A lower bound worked in full for HNS, (4e, 3o)

The model geometry is Cs, with these bond lengths in Å: N–S 1.57; N–H 1.03. Angle: H–N–S 109°. H is the Coulomb Hamiltonian of 4 electrons in the 3 natural orbitals of a ¹A′ CASSCF/def2-SVP solution, with 10 inner orbitals (9 a′, 1 a″) kept full.

Orbitals (Cs labels; main atomic weights):
1 (a′): mixed; N 2s 38%, S 3s 33%
2 (a″): π(N–S); S 3p 50%, N 2p 49%
3 (a″): π*(N–S); N 2p 50%, S 3p 50%

With E_pq = Σ_σ a†_pσ a_qσ, and leaving out the constant energy of the nuclei and inner orbitals, H = Σ h_pq E_pq + ½ Σ (pq|rs)(E_pq E_rs − δ_qr E_ps). The integrals below, rounded to whole millihartrees (mEh), define this finite model, whose lower bounds say nothing about the continuum. Those not related to them by permutation symmetry are zero.
h₁₁ = −2002, h₂₂ = −1692, h₃₃ = −1489, h₂₃ = 144
(11|11) = 465, (22|22) = 447, (33|33) = 469, (11|22) = 409, (11|33) = 434, (22|33) = 448
(12|12) = 41, (13|13) = 66, (23|23) = 150
(11|23) = −54, (12|13) = −10, (22|23) = −49, (23|33) = −59

Enclose its lowest singlet energy E by a trial state and a certificate short enough to check.

Energy bounds are rounded outwards (lower ones down, upper ones up), and floors on eigenvalues are rounded down. Gaps come from the printed energies.

The determinant Φ with occupations |220⟩ has E₀ = 2h₁₁ + 2h₂₂ + (11|11) + (22|22) + 4(11|22) − 2(12|12) = −4922. These orthogonal functions have its spin:
E₃₂²Φ/2, with coupling to Φ (23|23) = 150, lies −2h₂₂ + 2h₃₃ − (22|22) + (33|33) − 4(11|22) + 4(11|33) + 2(12|12) − 2(13|13) = 478 above it
E₃₁²Φ/2, with coupling to Φ (13|13) = 66, lies −2h₁₁ + 2h₃₃ − (11|11) + (33|33) − 4(11|22) + 4(22|33) + 2(12|12) − 2(23|23) = 968 above it
On Φ and these, H − E₀ has the lower triangle [0; 150, 478; 66, 41, 968]. The coefficients 1, −0.28, −0.05 give E ≤ −4922 − 49.5568/1.0809 ≤ −4967.84. Full CI, which is numerically exact, gives E ≤ −4967.863, so the correlation energy E₀ − E is 45.863 mEh.

On 4 electrons, H is a sum over pairs of K = (h + h′)/3 + v, where h and h′ act on the pair's two electrons and v is their repulsion. A singlet has on average 3 singlet and 3 triplet pairs. Each costs at least K's lowest eigenvalue for its spin (the D condition). The normalized pair 11 has 2×(−2002)/3 + 465 = −869.7, and 12 has (−2002 − 1692)/3 + 409 ± 41. Here are K's blocks, as rounded lower triangles, each with a floor on its eigenvalues that was proved by exact elimination.
Singlet 11, 22, 23, 33: [−869.7; 41.0, −681.0; −14.1, −1.4, −462.3; 66.0, 150.0, −15.6, −523.7] ≥ −883.5
Singlet 12, 13: [−781.3; −16.0, −663.7] ≥ −783.5
Triplet 12, 13: [−863.3; 4.0, −795.7] ≥ −863.6
Triplet 23: at least −762.4
So E ≥ −3×883.5 − 3×863.6 = −5241.3, a gap of 596% of the correlation energy.

Holes give the Q condition. The full shell has the Fock elements F₁₁ = −2002 + 465 + 2×409 − 41 + 2×434 − 66 = 42, F₂₂ = −1692 + 447 + 2×409 − 41 + 2×448 − 150 = 278, F₃₃ = −1489 + 469 + 2×434 − 66 + 2×448 − 150 = 528 and F₂₃ = −62, and the energy tr(h + F) = −4335. Its 2 holes have −F for h and the same repulsion, and form one singlet pair.
Singlet 11, 22, 23, 33: [381.00; 41.00, −109.00; −14.14, 18.38, −208.00; 66.00, 150.00, 4.24, −587.00] ≥ −632.87
Singlet 12, 13: [130.00; −2.00, −70.00] ≥ −70.02
So E ≥ −4335 − 632.87 = −4967.87, which is exact but for rounding, since any state of one pair is allowed.